Casimir inequalities for a spin-(½, 5/2) Heisenberg strip with two sites and one square per cell

Each cell n ∈ ℤ has spins aₙ and bₙ of lengths ½ and 5/2 (ħ = 1), and

H = Σₙ [aₙ·bₙ + bₙ·aₙ₊₂ + aₙ·aₙ₊₁].

Bound the ground-state energy per cell, e, in exact rationals by adding angular momenta.

Bounds and percentage ranges are rounded outwards (lower ends down, upper ends up), but a fraction's decimal after ≈ is rounded to the nearest. The gap and percentages come from the printed bounds.

Averaged over n, let x = ⟨aₙ·bₙ + bₙ·aₙ₊₂⟩/2 and y = ⟨aₙ·aₙ₊₁⟩, so that e = 2x + y. A block here is two groups of spins, with one coupling inside each and one between them. The pairs in a group of total length A add up to [A(A + 1) − Σs(s + 1)]/2, and groups of lengths A ≥ B have a scalar product in [−B(A + 1), AB]. A block's lowest level, averaged over its images under the lattice's symmetries, is a linear inequality on the means, and a linear program combines these.

Single bonds give x ≥ −7/4 and y ≥ −3/4, so e ≥ −7/2 − 3/4 = −17/4 = −4.25.

Blocks of three spins:
- a₃·(b₁ + b₃) ≥ −½×(5 + 1), so x ≥ −3/2 (the last optimum had −7/4).
- a₁·(b₁ + a₂) ≥ −½×(3 + 1), so x + y ≥ −2 (was −5/2).
Then e = x + (x + y) ≥ −3/2 − 2 = −7/2 = −3.5. An optimal point is x = −3/2, y = −1/2.

Blocks of four spins:
- a₃·(b₁ + a₂ + b₃) ≥ −½×(11/2 + 1), so 2x + y ≥ −13/4 (was −7/2).
Then e = (2x + y) ≥ −13/4 = −3.25. An optimal point is x = −17/12, y = −5/12. Such blocks of five or six gain nothing in x and y alone.

All two-group blocks of up to six among seven consecutive spins (ordered a₁, b₁, a₂, …), with 10 unknowns, stay at −13/4.

From above, take products of blocks in which two groups at full length are coupled to their least total spin. The projection theorem gives the moments, and a bond between blocks has their product. Periods of 1, 2, 3 and 4 cells were searched.
- Single spins, repeated every two cells: point a₁, b₂ up and b₁, a₂ down. Then x = −5/4 and y = −1/4, so e ≤ −11/4 = −2.75.
- Pairs: nothing lower was found.
- Up to five spins, repeated every four cells: couple b₁ + a₂ + b₃ (spin 11/2) with a₃ to total spin 5, pointing down, so that, for example, ⟨a₂·a₃⟩ = −13/44, ⟨b₁·a₃⟩ = −65/44, ⟨aᶻ₂⟩ = −65/132, ⟨bᶻ₁⟩ = −325/132 and ⟨aᶻ₃⟩ = 5/12; couple b₂ + b₄ + a₅ (spin 11/2) with a₄ to total spin 5, pointing up, so that, for example, ⟨b₂·a₄⟩ = −65/44, ⟨a₄·a₅⟩ = −13/44, ⟨bᶻ₂⟩ = 325/132, ⟨aᶻ₅⟩ = 65/132 and ⟨aᶻ₄⟩ = −5/12. Then x = (−4×21125/17424 − 4×65/44)/8 = −46865/34848 and y = (−4225/17424 − 2×13/44 − 25/144)/4 = −8773/34848, so e ≤ −102503/34848 ≈ −2.9414.

Numerically, locally translation-invariant density matrices on 7 spins certify e ≥ −3.228 (1 s for the best cluster tried), and a matrix-product state of bond dimension 32 certifies e ≤ −3.187 (2 s). The gap between the rational bounds −13/4 and −102503/34848 is 0.309, about 9.7% of |e| ≈ 3.187. By the numerical bounds, the rational lower bound's own error is 7 to 21% of that gap.

The matrix-product state has x = −1.475 and y = −0.238 (uncertified).

With coupling J on the y bonds, e = 2x + Jy. Other blocks then matter too:
- a₃·(b₁ + a₂ + b₃ + a₄) ≥ −½×(6 + 1), so x + y ≥ −7/4.
- a₂·(a₁ + a₃) ≥ −½×(1 + 1), so y ≥ −1/2.

J | optimal x, y | e ≥
0 to 2 | −3/2, −1/4 | −3 − (1/4)J
2 to 4 | −5/4, −1/2 | −5/2 − (1/2)J